Entropy of ternary arrays with restricted plaquette sums

Each site of the infinite square lattice holds 0, 1 or 2, and every 2×2 block must sum to 3 or 5. All such arrays have weight 1. Bound κ = lim Z^(1/N), where Z sums these weights on a rectangle of N sites with free boundaries. The entropy per site is ln κ.

Bounds are rounded outwards (lower ones down, upper ones up). Gaps and percentages come from the printed numbers.

Let λₙ and μₙ be the growth factors of Z per row on an open strip and on a cylinder, with rows of n sites. Building Z column by column instead uses a matrix S that is symmetric, because the weights are mirror symmetric. Rayleigh's principle for S, with half of a strip as trial vector, gives κ^(n−m) ≥ λₙ/λₘ for odd m < n, and tr Sⁿ gives κⁿ ≤ μₙ for even n (Calkin–Wilf).

Each growth factor is the top eigenvalue of a transfer matrix T. Rows equivalent under spatial symmetry or exchanging 0 with 2 form one class, as do those joined by a slash, which continue alike. Entry (i, j) sums the weights of all rows of class j that can follow one of class i. Rows that are forbidden, or that nothing can follow, are left out.

Strip of 1, on 0, 1: T = [2 1; 2 1], so λ₁ = 3.
Strip of 2, on 00, 01, 02/11: T = [0 2 0; 1 0 3; 0 4 0] has the characteristic factor x² − 14, so λ₂ = √14 ≈ 3.7417. Closing it changes nothing, so μ₂ = λ₂.
Strip of 3, on 000, 001, 002, 010/101, 011/021, 012, 020/111: T = [0 0 0 2 0 0 0; 0 1 0 0 2 0 0; 0 0 0 2 0 1 0; 1 0 2 0 0 0 3; 0 1 0 0 4 0 0; 0 0 2 0 0 0 3; 0 0 0 4 0 2 0] has the characteristic factor x⁴ − 26x² + 16, so λ₃ ≈ 5.0368.
Cylinder of 4, on 0000, 0001, 0002, 0011, 0012, 0022, 0101, 0102/0111, 0112, 0121, 0202/1111: T = [0 0 0 0 0 0 2 0 0 0 0; 0 1 0 0 0 0 0 2 0 0 0; 0 0 0 0 0 0 2 0 0 1 0; 0 0 0 2 0 0 0 0 2 0 0; 0 0 0 0 2 0 0 2 0 0 0; 0 0 0 0 0 0 0 0 0 2 0; 1 0 4 0 0 0 0 0 0 0 3; 0 1 0 0 2 0 0 4 0 0 0; 0 0 0 2 0 0 0 0 4 0 0; 0 0 2 0 0 2 0 0 0 0 3; 0 0 0 0 0 0 4 0 0 4 0] has the characteristic factor x⁴ − 40x² + 140, so μ₄ ≈ 6.0104.

Each eigenvalue lies between a Rayleigh quotient and the largest ratio (Tv)ᵢ/vᵢ of a positive vector (Collatz–Wielandt), and what follows uses those enclosures unrounded, or the exact values. The table takes the best m, and gives the least gap so far in ln κ over the entropy, Δ ≈ 0.33 per site.
n | m | κ ≥ | κ ≤ | gap/Δ | time
2 | 1 | 1.2472 | 1.9344 | 133% | <0.01 s
3 | 1 | 1.2957 | – | 121% | <0.01 s
4 | 1 | 1.2955 | 1.5658 | 57% | <0.01 s
5 | 3 | 1.3292 | – | 50% | <0.01 s
6 | 3 | 1.3227 | 1.4741 | 31% | 0.02 s
7 | 5 | 1.3426 | – | 28% | 0.02 s
8 | 5 | 1.3348 | 1.4369 | 21% | 0.2 s
9 | 7 | 1.3514 | – | 19% | 0.2 s
10 | 7 | 1.3427 | 1.4182 | 15% | 2 s
11 | 9 | 1.3570 | – | 13% | 3 s
12 | 7 | 1.3491 | 1.4073 | 11% | 32 s

Parity matters here: μ₃ = 0. The trial vector may also weight the states 0, 1, 2 along each side of the strip: (1, 0, 1) lifts √(λ₃/λ₁) from 1.2957 to 1.3301, and (1, 0, 1) lifts √(λ₅/λ₃) from 1.3292 to 1.3679.

Altogether 1.3679 ≤ κ ≤ 1.4073, so 0.313 ≤ ln κ ≤ 0.342. Averaging each interaction independently, like Pauling, gives κ ≈ 3 × 32/81 = 1.1852, whose logarithm lies 43% of Δ below the lower bound.